Bounds on the lowest ²T₂ and ⁴T₁ levels of He₄⁵⁺ (regular tetrahedron, R = 2 bohr)

Three electrons move in the continuum around fixed nuclei: He(1), He(2), He(3) and He(4) form a regular tetrahedron of edge R, where R = 2. In atomic units Ĥ = h₁ + h₂ + h₃ + 1/r₁₂ + 1/r₁₃ + 1/r₂₃, with h = −∇²/2 − 2/r_He(1) − 2/r_He(2) − 2/r_He(3) − 2/r_He(4). Energies omit the nuclear repulsion, 6·4/2 = 12. The point group is Td, with He(1) at (0.71, 0.71, 0.71), He(2) at (−0.71, −0.71, 0.71), He(3) at (0.71, −0.71, −0.71) and He(4) at (−0.71, 0.71, −0.71). In each of the sectors ²T₂ (transforming like z) and ⁴T₁ (transforming like z(x² − y²)), the levels are E₀ ≤ E₁ ≤ …, with each multiplet counted once. Enclose E₀.

Bounds are rounded outwards (lower ones and ρ down, upper ones up). Percentage gaps come from the printed numbers.

The simplest bound unites the centres. With the hydrogen-like g_A = −∇²/2 − 8/r_A, h = (1/4)g_He(1) + (1/4)g_He(2) + (1/4)g_He(3) + (1/4)g_He(4), so dropping the repulsion and filling each g's shells gives at least −72 for doublets (1s² 2s) and −48 for quartets (1s 2s 2p). The states of h below −1.58 are counted by the eigenvalues above 1 of its Birman–Schwinger kernel. Expanding that in 2024 Sturmians, with a bound on the rest, shows that eigenvalue number 27 is at most 0.966, so there are only 26: 4×a₁ + 5×t₂ + 2×e + t₁. Gaussian orbitals |i⟩ approximate those, and 2×a₁ + t₂ + e more allow for correlation. Bounds on their residuals prove h ≥ Σ eᵢ|i⟩⟨i| − 1.58(1 − P), where P projects on all 33. These are the main ones used below, with their radius about the centre of charge and their e:

orbital | √⟨r²⟩ | e
1a₁ | 1.19 | −5.612
1t₂ | 1.40 | −4.801
2t₂ | 1.76 | −3.070
1e | 1.9 | −2.780
3t₂ | 2.6 | −2.316

Without repulsion a configuration has its bare energy, the sum of its e. Bazley's projection restores part of the repulsion: by Cauchy–Schwarz, 1/r₁₂ is at least the operator that is (Q r₁₂ Q)⁻¹ on a set Q of orbital pairs and 0 elsewhere. One use of it is to split Ĥ into pairs, as half the sum of hᵢ + hⱼ + 2/rᵢⱼ. Each term is then above −9.349 (³T₂) as a triplet and −9.860 (¹A₁) as a singlet. That gives (3/4)(−9.349 − 9.860) ≥ −14.407 for doublets, which have on average 3/2 pairs of each kind, and (3/2)(−9.349) ≥ −14.024 for quartets, whose three pairs are all triplets. With the three projected repulsions kept together, a state with an electron outside P is only known to lie above the other two electrons' bound plus that electron's −1.58. That is a ceiling on the bounds, at −10.502 − 1.58 = −12.082 for doublets and −9.873 − 1.58 = −11.453 for quartets. With all pairs in Q, the sectors with the lowest bounds are:

sector | lowest configuration | bare | configurations | E₀ ≥
²T₂ | (1a₁)² 1t₂ | −5.612 − 5.612 − 4.801 = −16.025 | 1601 | −14.133
²E | 1a₁ (1t₂)² | −5.612 − 4.801 − 4.801 = −15.214 | 1008 | −13.535
²T₁ | 1a₁ (1t₂)² | −5.612 − 4.801 − 4.801 = −15.214 | 1381 | −13.303
²A₁ | 1a₁ (1t₂)² | −5.612 − 4.801 − 4.801 = −15.214 | 613 | −13.073
²A₂ | (1t₂)² 2t₂ | −4.801 − 4.801 − 3.070 = −12.672 | 393 | ceiling
⁴T₁ | 1a₁ (1t₂)² | −5.612 − 4.801 − 4.801 = −15.214 | 678 | −13.633
⁴A₂ | (1t₂)³ | −4.801 − 4.801 − 4.801 = −14.403 | 213 | −12.882
⁴A₁ | 1a₁ 1t₂ 2t₂ | −5.612 − 4.801 − 3.070 = −13.483 | 234 | −11.990
⁴T₂ | 1a₁ 1t₂ 2t₂ | −5.612 − 4.801 − 3.070 = −13.483 | 701 | −11.960
⁴E | 1a₁ 1t₂ 2t₂ | −5.612 − 4.801 − 3.070 = −13.483 | 436 | −11.879

The next bare energies in ²T₂ are 1a₁ (1t₂)² at −15.214, (1t₂)³ at −14.403 and (1a₁)² 2t₂ at −14.294. The next bare energies in ⁴T₁ are 1a₁ 1t₂ 2t₂ at −13.483, 1a₁ 1t₂ 1e at −13.193 and 1a₁ 1t₂ 3t₂ at −12.729. With Q limited to pairs of the lowest orbitals (28 s in all), the ceiling and the first two levels' bounds are:

orbitals | ²T₂ ceiling | E₀ ≥ | E₁ ≥ | ⁴T₁ ceiling | E₀ ≥ | E₁ ≥
4 | −12.124 | −14.227 | −13.615 | −11.486 | −13.715 | −12.977
7 | −12.120 | −14.210 | −13.318 | −11.480 | −13.698 | −12.681
8 | −12.099 | −14.181 | −13.290 | −11.467 | −13.678 | −12.668
11 | −12.098 | −14.172 | −13.266 | −11.464 | −13.666 | −12.201
20 | −12.093 | −14.154 | −13.240 | −11.458 | −13.648 | −11.941
26 | −12.090 | −14.148 | −13.231 | −11.456 | −13.643 | −11.931
30 | −12.087 | −14.140 | −13.207 | −11.455 | −13.638 | −11.924
33 | −12.082 | −14.133 | −13.202 | −11.453 | −13.633 | −11.921

For a normalized ψ of K symmetrized correlated Gaussians, λ = ⟨Ĥ⟩ is an upper bound and r = (Ĥ − λ)ψ is the residual. If λ < ρ ≤ E₁, then (Ĥ − E₀)(Ĥ − ρ) ≥ 0, which gives Temple's E₀ ≥ λ − ‖r‖²/(ρ − λ). Even with half its kinetic energy, h is certified to stay above −8.4. So with T the electrons' kinetic energy and any s > 0, Ĥ + c ≥ (T + s)/2 for c = 25.2 + s/2. Dividing the product by Ĥ + c discounts the residual's short wavelengths, and gives the weighted bound E₀ ≥ λ − μ(ρ + c)/(ρ − λ) for a certified μ ≥ 2⟨r|(T + s)⁻¹|r⟩. Both norms are rounded up far enough to cover the rounding of λ.

²T₂ has ρ = −13.202, s = 5 and c = 27.7:

K | λ | ‖r‖² | μ | Temple's bound | weighted bound | seconds
1 | −13.604 | 12.8 | 0.632 | −45.5 | −36.397 | 0.2
2 | −13.841 | 10.4 | 0.280 | −30.2 | −20.194 | 0.4
4 | −13.993 | 8.68 | 0.138 | −25.0 | −16.523 | 0.8
8 | −14.038 | 7.10 | 0.0739 | −22.54 | −15.320 | 2.3
16 | −14.066 | 3.94 | 0.0243 | −18.63 | −14.474 | 6.5
32 | −14.076 | 2.49 | 0.00869 | −16.93 | −14.221 | 21
64 | −14.0800 | 1.46 | 0.00241 | −15.75 | −14.1198 | 82

In the last row ρ − λ = 0.8780, so the weighted bound subtracts 0.00241·14.498/0.8780 ≤ 0.0398.

⁴T₁ has ρ = −11.921, s = 5 and c = 27.7:

K | λ | ‖r‖² | μ | Temple's bound | weighted bound | seconds
1 | −13.116 | 14.9 | 0.661 | −25.6 | −21.844 | 0.2
2 | −13.387 | 12.0 | 0.271 | −21.58 | −16.304 | 0.4
4 | −13.541 | 8.87 | 0.0995 | −19.02 | −14.511 | 0.8
8 | −13.579 | 5.92 | 0.0364 | −17.15 | −13.926 | 2.0
16 | −13.595 | 3.47 | 0.0123 | −15.67 | −13.711 | 5.7
32 | −13.6004 | 1.87 | 0.00289 | −14.72 | −13.6276 | 23
64 | −13.60155 | 0.893 | 0.000707 | −14.133 | −13.60819 | 88

In the last row ρ − λ = 1.68055, so the weighted bound subtracts 0.000707·15.779/1.68055 ≤ 0.00664.

Here are the lower bounds together. In brackets is each one's gap to the best upper bound, relative to the ionization energy (the ion's ground energy, from a separate trial function, less this level's upper bound: −10.480 + 14.080 = 3.600 for ²T₂) and the mean electron repulsion (1.564 for ⁴T₁).

method | ²T₂ | ⁴T₁
united centres | −72 (1609%) | −48 (2199%)
bare | −16.025 (54%) | −15.214 (103%)
pairs | −14.407 (9.1%) | −14.024 (27%)
Bazley, 33 orbitals | −14.133 (1.5%) | −13.633 (2.0%)
Temple | −15.75 (46%) | −14.133 (34%)
weighted | −14.1198 (1.1%) | −13.60819 (0.42%)
E₀ ∈ | [−14.1198, −14.0800] | [−13.60819, −13.60155]

⁴T₁ − ²T₂ is in [0.47181, 0.51825], and the first row whose bound on ⁴T₁ proves that order is "pairs". Adding 12 for the centres puts ²T₂ above −2.120, at least 3.880 above separated ground-state He⁺ + He⁺ + He⁺ + He²⁺ (−2 − 2 − 2 = −6). Adding 12 for the centres puts ⁴T₁ above −1.609, at least 4.391 above separated ground-state He⁺ + He⁺ + He⁺ + He²⁺. The lowest doublet is ²T₂, as the same methods give ²E ≥ −13.535, ²T₁ ≥ −13.303, ²A₁ ≥ −13.073 and at least −12.082 in every other sector. The lowest quartet is ⁴T₁, as the same methods give ⁴A₂ ≥ −12.882, ⁴A₁ ≥ −11.990, ⁴T₂ ≥ −11.960 and at least −11.879 in every other sector. The last trial functions have these means, which are not bounds (Σ runs over the electrons or their pairs, and equivalent centres are averaged):

state | kinetic energy | r₁₂ | Σ1/rᵢⱼ | Σ1/r_He(1)
²T₂ | 5.385 | 1.96 | 1.780 | 2.656
⁴T₁ | 6.488 | 2.10 | 1.564 | 2.707